Ground-state energy of a 4:1 mixture of point ions with Z = 1 and 26 in 2 dimensions

Classical point ions of the species P and Q, with charges Z = 1 and 26, fill a plane in the proportions 4:1. The pair energy is Z_i Z_j/r. A rigid background of charge density −1 neutralizes them, so a formula unit takes the area 30. Bound E₀, the infimum of the energy per formula unit P₄Q over all periodic arrangements, with any cell.

Bounds are rounded outwards (lower ones down, upper ones up). Gaps and other differences come from the printed bounds.

Write 1/r = ∫ exp(−τr²) dτ/√(πτ). Each Gaussian is nonnegative and so is its transform, so it contributes at least the larger of 0 and ½[30π/τ − 680], from the mean density and ΣZ² = 680, before the background removes the first term. They cross at τ = (3/68)π. Integrating gives Onsager's smearing bound, E₀ ≥ −2 × 680 × √(3/68) ≥ −285.7.

Neutral crystals can coexist as thick slabs, and their energies add. The table gives Ewald energies per particle. It has the pure crystals and the best compounds tried (overall or for this composition), whose free parameters are tuned within a range.
formula | structure type | if unmixed | change | value, at most
P | triangular | – | – | −1.96051
Q | triangular | – | – | −259.91441
PQ | honeycomb | −130.93746 | −0.37 | −131.30718
P₂Q | centred honeycomb | −87.94514 | −0.58 | −88.52527
P₂Q | double rows (b/a = 2) | −87.94514 | −0.52 | −88.46454
P₃Q | centred kagome | −66.44899 | −0.26 | −66.71374
P₄Q | squares in squares | −53.55129 | −0.57 | −54.12530
P₆Q | triangles in triangles | −38.81107 | −0.59 | −39.39862
The lowest combination with the right composition is (1/2) P₂Q + (1/2) P₆Q, with E ≤ −270.683. Here P₂Q is p6mm with a = 5.686, Q at (0, 0), P at (1/3, 2/3). Here P₆Q is p6mm with a = 6.079, Q at (0, 0), P at (0.412, 0.824).

More generally, replace each pair energy by a smooth h_ij(r) that is no larger. If the matrix of Fourier transforms ĥ_ij(k) is positive semidefinite, the sum of h over all pairs and self-pairs is a sum of squares over k, so keeping k = 0 alone gives E₀ ≥ [Σ n_i n_j ∫(h_ij − v_ij)/30 − Σ n_i h_ii(0)]/2, where n = 4, 1 and v_ij is the true pair energy. A semidefinite program takes h_ij as a Gaussian-smoothed pair energy plus a polynomial in r² times a Gaussian, and interval arithmetic verifies it. Its dual is the relaxed optimum, a set of neighbour shells (uncertified, and counted only above 0.02 neighbours) that no crystal need have. The table has the nearest shell of each kind of pair. Gaps are relative to the size of the upper bound.
method | P around P | Q around P | Q around Q | lower bound | gap | seconds (per Gaussian width)
Gaussians | – | – | – | −285.7 | 5.5% | –
degree 3 | 1.86 at 1.33 | 2.72 at 3.34 | – | −271.186 | 0.19% | 0.9
degree 7 | 1.26 at 1.40 | 2.76 at 3.30 | 7.21 at 5.96 | −270.930 | 0.091% | 1.3
degree 15 | 1.51 at 1.49 | 2.59 at 3.27 | 4.04 at 5.74 | −270.856 | 0.064% | 2.7
degree 25 | 1.53 at 1.50 | 2.58 at 3.27 | 3.87 at 5.73 | −270.852 | 0.062% | 5.4
So −270.852 ≤ E₀ ≤ −270.683. For comparison, P₂Q has 3 P around P at 3.28, 3 Q around P at 3.28 and 6 Q around Q at 5.69; P₆Q has 2 P around P at 1.43, 2 Q around P at 3.18 and 6 Q around Q at 6.08.

Do the species mix? For one species with Z = 1 at density 1, the same method proves an energy ε of at least −1.9605158 per particle. By scaling, a fully separated state, whatever its crystals, has E ≥ Σ n Z^(3/2) ε ≥ −267.757, and the pure crystals above give E ≤ −267.756. The combination above is lower, so mixing saves between 2.926 and 3.096 per formula unit.